Stretching zero-point energy of (E)-1-bromo-1,3-butadiene

Consider the 9 bonds of (E)-1-bromo-1,3-butadiene (SMILES C=C/C=C/Br), with the dihedral C–C–C–C near 180°, leaving out all other motion: 1 is C–Br (1.891 Å, a = 1.63 Å⁻¹); 2 is C–C (1.343 Å, a = 1.85 Å⁻¹); 3 is C–C (1.457 Å, a = 1.82 Å⁻¹); 4 is C–C (1.344 Å, a = 1.85 Å⁻¹); 5 is C–H (1.092 Å, a = 1.92 Å⁻¹); 6 is C–H (1.095 Å, a = 1.91 Å⁻¹); 7 is C–H (1.097 Å, a = 1.93 Å⁻¹); 8 is C–H (1.095 Å, a = 1.92 Å⁻¹); 9 is C–H (1.093 Å, a = 1.91 Å⁻¹). With Δrᵢ a bond's extension and aᵢ its Morse parameter, let xᵢ = aᵢΔrᵢ ∈ ℝ, pᵢ = −i∂/∂xᵢ and yᵢ = 1 − exp(−xᵢ). Wilson's kinetic matrix and B3LYP/def2-SVP force constants, rounded and without couplings under 0.4%, give symmetric matrices g and f. In cm⁻¹, H = p·gp + y·fy, with

p·gp = 4.3p₁² + 9.62(p₂² + p₄²) + 9.31p₃² + 66.8(p₅² + p₈²) + 66.1(p₆² + p₉²) + 67.5p₇² − 4.7(p₁p₂ + p₈p₉) − 3.4p₁p₅ − 5.1p₂p₃ − 5.5p₂p₅ − 4.9(p₂p₆ + p₄p₇) − 5.3p₃p₄ − 4.5p₃p₆ − 4.4p₃p₇ − 5.2(p₄p₈ + p₄p₉),
y·fy = 30200y₁² + 68900y₂² + 41700y₃² + 69900y₄² + 38500y₅² + 38100y₆² + 36900y₇² + 38000y₈² + 39000y₉² + 6400y₁y₂ − 700y₁y₃ + 700y₁y₄ + 800y₁y₅ + 7400y₂y₃ − 2500y₂y₄ + 620y₂y₅ + 850(y₂y₆ + y₃y₆) + 7600y₃y₄ + 960y₃y₇ + 1200y₄y₇ + 1000y₄y₈ + 760y₄y₉.

Bound its lowest eigenvalue E. All claims are about this model, not about experiment.

Bounds, including any figure marked "at least", are rounded outwards (lower ones down, upper ones up); within lower bounds, ε and d·η/2 are rounded up, and the bonds' energies down. The percentages below come from the printed numbers.

Uncoupled, each bond would be a Morse oscillator with energy √(gᵢᵢfᵢᵢ) − gᵢᵢ/4, in all 359.286 + 811.731 + 620.751 + 817.618 + 1586.983 + 1570.425 + 1561.336 + 1576.536 + 1589.059 = 10493.725. Since |2gᵢⱼpᵢpⱼ| ≤ ε(gᵢᵢpᵢ² + gⱼⱼpⱼ²) for ε = |gᵢⱼ|/√(gᵢᵢgⱼⱼ), and likewise for f, paying for the cross terms leaves the shares (0.533, 0.157, 0.27, 0.415, 0.79, 0.811, 0.815, 0.861, 0.86) of the gᵢᵢ and (0.899, 0.824, 0.825, 0.872, 0.981, 0.98, 0.975, 0.99, 0.992) of the fᵢᵢ. So E ≥ 248.87 + 292.44 + 293.44 + 492.29 + 1398.58 + 1401.37 + 1393.09 + 1456.57 + 1468.77 = 8445.42, and with one quantum in bond 1 the next level is at least 8939.73.

Completing a square with any vector field F(x) gives p·gp ≥ div F − F·g⁻¹F. Take F = N(y − η) for a matrix N with diagonal d, so that div F = Σdᵢ(1 − yᵢ), and put η = f⁻¹d/2. What remains is a quadratic form, and

E ≥ tr N − d·η/2 whenever f − Nᵀg⁻¹N ⪰ 0.

For N = diag(208.3, 460, 335.8, 528.7, 1469.1, 1448.7, 1450.9, 1492, 1502.6) that matrix has the pivots 18100, 38500, 26100, 35700, 3480, 3270, 2960, 2930, 3.28, and E ≥ 8896.1 − 73.30. The choice N = √(gf) makes the matrix vanish. Its trace is half the sum of the harmonic frequencies 648.0, 1088.8, 1625.7, 1654.9, 3147.0, 3162.2, 3178.1, 3213.2, 3256.4, which before their rounding is at least 10487.15. It has d = (339.93, 791.91, 593.16, 802.93, 1601.97, 1585.06, 1576.30, 1591.75, 1604.14) and η = (0.00482, 0.00508, 0.00579, 0.00505, 0.0207, 0.0207, 0.0212, 0.0209, 0.0205), whose unrounded values give d·η/2 ≤ 89.35.

From above, take the product of exp(−bᵢ(1 − mᵢ)xᵢ + bᵢyᵢ), with b = (83.8, 84.63, 66.93, 85.24, 24.01, 24.01, 23.38, 23.85, 24.29) and means ⟨y⟩ = m = (0.00515, 0.00521, 0.00613, 0.00516, 0.0207, 0.0207, 0.0212, 0.0209, 0.0205). Its energy is 5202.78 (kinetic) + 5202.61 (variances) + 89.87 (m·fm). Ritz's method multiplies it by polynomials in y. Each distance below is to the best opposite bound, 10397.80 or 10398.12, relative to the anharmonic correction 89.35.

method | bound | distance | time
N diagonal | ≥ 8822.80 | 1760% | 50 ms
N on bonds that meet (33 entries) | ≥ 10330.8 | 75% | 90 ms
N full (81 entries) | ≥ 10397.80 | 0.36% | 40 ms
degree 0 (1 function) | ≤ 10495.3 | 109% | 70 ms
degree 2 (55 functions) | ≤ 10404.5 | 7.5% | 90 ms
degree 4 (715 functions) | ≤ 10398.52 | 0.81% | 200 ms
degree 6 (5005 functions) | ≤ 10398.12 | 0.36% | 600 ms

Temple's inequality cannot start, since 8939.73 is 1460 below the trial energy. So 10397.80 ≤ E ≤ 10398.12 for (E)-1-bromo-1,3-butadiene, and the uncoupled value is too high by at least 95.

Forcing some entries of N to zero, and maximizing its trace again, shows what the 5 kinds of pair with the largest |NᵢⱼNⱼᵢ| are worth; the loss is the fall in the lower bound. Couplings are relative to the geometric mean of the diagonal, and the correlation of the y's is the Ritz state's.

pairs | bonds | in g | in f | correlation | loss
(3,4) | C–C, C–C | −0.280 | 0.070 | −0.182 | 150
(2,3) | C–C, C–C | −0.269 | 0.069 | −0.178 | 130
(1,2) | C–Br, C–C | −0.365 | 0.070 | −0.214 | 170
(2,5) | C–C, C–H | −0.108 | 0.006 | −0.055 | 96
(4,9) | C–C, C–H | −0.103 | 0.007 | −0.053 | 96

For other masses, recalculate the full N, and the Ritz value at degree 6 with b and m adapted to the new g. A deuteron on bond 5 makes g₅₅ = 35.99 and 9974.03 ≤ E ≤ 9974.36. A deuteron on bond 6 makes g₆₆ = 35.61 and 9978.77 ≤ E ≤ 9979.11. A deuteron on bond 7 makes g₇₇ = 36.37 and 9981.64 ≤ E ≤ 9981.97. A deuteron on bond 8 makes g₈₈ = 35.99 and 9979.15 ≤ E ≤ 9979.47. A deuteron on bond 9 makes g₉₉ = 35.61 and 9975.74 ≤ E ≤ 9976.06. In this model deuterium therefore prefers bond 5 (C–H), by at least 1.3 cm⁻¹.

Gaps and ratios use the printed bounds unless stated. Intermediate decimals and uncertified values are each rounded from full precision. The final lower bound is that of the full N, kept to eight decimals.